Testing second-order perturbation theory for a quadratic-plus-sextic potential in three dimensions

(a) A particle in three dimensions has H = −∇² + V with V = r⁶/40 + r² (ħ²/2m = 1). E₀ is its lowest energy with angular momentum ℓ = 2. Let C be the energy through second order in P = r⁶/40. First order is too high and the second-order term is negative, which suggests E₀ ≥ C. Prove or refute this.
(b) As in (a), with V = r⁶/20 + r² and P = r⁶/20.

Bounds are rounded outwards (lower ones down, upper ones up), and in the proof C is rounded towards E₀. Gaps and percentages come from the rounded numbers as printed.

(a) Writing ψ = r²Yf(r), with Y a spherical harmonic, makes f a radial function in 7 dimensions, with ∇²f = f″ + 6f′/r and weight r⁶.

Without P the state is φ = e^(−r²/2), at energy 7. Averaging over the normalized φ², ⟨rⁿ⁺²⟩/⟨rⁿ⟩ = (n + 7)/2, so ⟨r²⟩ = 7/2, ⟨r⁴⟩ = 63/4, ⟨r⁶⟩ = 693/8, ⟨r⁸⟩ = 9009/16, ⟨r¹⁰⟩ = 135135/32 and ⟨r¹²⟩ = 2297295/64. Then the first order is ⟨r⁶/40⟩ = 693/320. The correction gφ solves −∇²g + 2rg′ = 693/320 − r⁶/40, and matching powers gives g = −r⁶/480 − 11r⁴/640 − 99r²/640. The second order is
  ⟨g(P − 693/320)⟩ = ⟨−r¹²/19200 − 11r¹⁰/25600 − 99r⁸/25600 + 231r⁶/51200 + 7623r⁴/204800 + 68607r²/204800⟩ = −153153/81920 − 297297/163840 − 891891/409600 + 160083/409600 + 480249/819200 + 480249/409600 = −760221/204800
so C = 7 + 693/320 − 760221/204800 < 5.454.

For real W(r), integrating ‖f′ + Wf‖² by parts gives H = A†A + U, with A = d/dr + W and U = V + div W − W², where div W = W′ + 6W/r (it is enough to treat f that vanish near r = 0). As A†A ≥ 0, E₀ ≥ inf U, and a number lies under U if the difference can be written with no negative term. With W = ar, U = r⁶/40 + (1 − a²)r² + 7a, and inf U is largest near a = 1.26. For W = 4r/3,
  div W = 28/3 and W² = 16r²/9
  U = r⁶/40 − 7r²/9 + 28/3
  U − 409/54 = r⁶/40 − 7r²/9 + 95/54 = (r² − 10/3)²(r²/40 + 19/120) + r⁴/120 ≥ 0
so E₀ ≥ 409/54 > 7.574. That exceeds C, so the claim is true here.

Upper bound. The mean energy of any trial state is at least E₀. The state f = e^(−ar²/2) has ⟨rⁿ⁺²⟩/⟨rⁿ⟩ = (n + 7)/(2a), and kinetic energy 7a/2. So ⟨H⟩ = 7a/2 + 693/(320a³) + 7/(2a), which has a minimum near a = 1.40, and a = 7/5 gives E₀ ≤ 49/10 + 2475/3136 + 5/2 < 8.190.

A more flexible state does better. Take f = (1 + r²/2)φ with φ = e^(−7r²/8), so that f′/φ = −7r³/8 − 3r/4. Averaging over the normalized φ², ⟨rⁿ⁺²⟩/⟨rⁿ⟩ = 2(n + 7)/7, so ⟨r²⟩ = 2, ⟨r⁴⟩ = 36/7, ⟨r⁶⟩ = 792/49, ⟨r⁸⟩ = 20592/343 and ⟨r¹⁰⟩ = 617760/2401. Then
  norm = ⟨r⁴/4 + r² + 1⟩ = 9/7 + 2 + 1 = 30/7
  kinetic = ⟨49r⁶/64 + 21r⁴/16 + 9r²/16⟩ = 99/8 + 27/4 + 9/8 = 81/4
  potential = ⟨r¹⁰/160 + r⁸/40 + 11r⁶/40 + r⁴ + r²⟩ = 3861/2401 + 2574/1715 + 1089/245 + 36/7 + 2 = 176434/12005
and E₀ ≤ (81/4 + 176434/12005)/(30/7) < 8.155.

So 7.574 ≤ E₀ ≤ 8.155, a gap of 7.1% of the height above the bottom of the well. Numerically (uncertified) E₀ ≈ 8.1429. On the same scale the lower bound misses it by 7.0%, and the upper bounds 8.190 and 8.155 by 0.58% and 0.15%. C ≈ 5.4536 lies below the numerical E₀ by 33% of that scale.

(b) Without P the state is φ = e^(−r²/2), at energy 7. Averaging over the normalized φ², ⟨rⁿ⁺²⟩/⟨rⁿ⟩ = (n + 7)/2, so ⟨r²⟩ = 7/2, ⟨r⁴⟩ = 63/4, ⟨r⁶⟩ = 693/8, ⟨r⁸⟩ = 9009/16, ⟨r¹⁰⟩ = 135135/32 and ⟨r¹²⟩ = 2297295/64. Then the first order is ⟨r⁶/20⟩ = 693/160. The correction gφ solves −∇²g + 2rg′ = 693/160 − r⁶/20, and matching powers gives g = −r⁶/240 − 11r⁴/320 − 99r²/320. The second order is
  ⟨g(P − 693/160)⟩ = ⟨−r¹²/4800 − 11r¹⁰/6400 − 99r⁸/6400 + 231r⁶/12800 + 7623r⁴/51200 + 68607r²/51200⟩ = −153153/20480 − 297297/40960 − 891891/102400 + 160083/102400 + 480249/204800 + 480249/102400 = −760221/51200
so C = 7 + 693/160 − 760221/51200 < −3.516.

With W = ar, U = r⁶/20 + (1 − a²)r² + 7a, and inf U is largest near a = 1.39. For W = 3r/2,
  div W = 21/2 and W² = 9r²/4
  U = r⁶/20 − 5r²/4 + 21/2
  U − 8 = r⁶/20 − 5r²/4 + 5/2 = (r² − 3)²(r²/20 + 11/40) + (1/40)(r² − 1)² ≥ 0
so E₀ ≥ 8. That exceeds C, so the claim is true here.

Upper bound. The state f = e^(−ar²/2) has ⟨rⁿ⁺²⟩/⟨rⁿ⟩ = (n + 7)/(2a), and kinetic energy 7a/2. So ⟨H⟩ = 7a/2 + 693/(160a³) + 7/(2a), which has a minimum near a = 1.58, and a = 3/2 gives E₀ ≤ 21/4 + 77/60 + 7/3 = 133/15 < 8.867.

A more flexible state does better. Take f = (1 + 2r²/3)φ with φ = e^(−r²), so that f′/φ = −4r³/3 − 2r/3. Averaging over the normalized φ², ⟨rⁿ⁺²⟩/⟨rⁿ⟩ = (n + 7)/4, so ⟨r²⟩ = 7/4, ⟨r⁴⟩ = 63/16, ⟨r⁶⟩ = 693/64, ⟨r⁸⟩ = 9009/256 and ⟨r¹⁰⟩ = 135135/1024. Then
  norm = ⟨4r⁴/9 + 4r²/3 + 1⟩ = 7/4 + 7/3 + 1 = 61/12
  kinetic = ⟨16r⁶/9 + 16r⁴/9 + 4r²/9⟩ = 77/4 + 7 + 7/9 = 973/36
  potential = ⟨r¹⁰/45 + r⁸/15 + 89r⁶/180 + 4r⁴/3 + r²⟩ = 3003/1024 + 3003/1280 + 6853/1280 + 21/4 + 7/4 = 90279/5120
and E₀ ≤ (973/36 + 90279/5120)/(61/12) < 8.786.

So 8.000 ≤ E₀ ≤ 8.786, a gap of 9.0% of the height above the bottom of the well. Numerically (uncertified) E₀ ≈ 8.7680. On the same scale the lower bound misses it by 8.8%, and the upper bounds 8.867 and 8.786 by 1.1% and 0.21%. C ≈ −3.5168 lies below the numerical E₀ by 140% of that scale.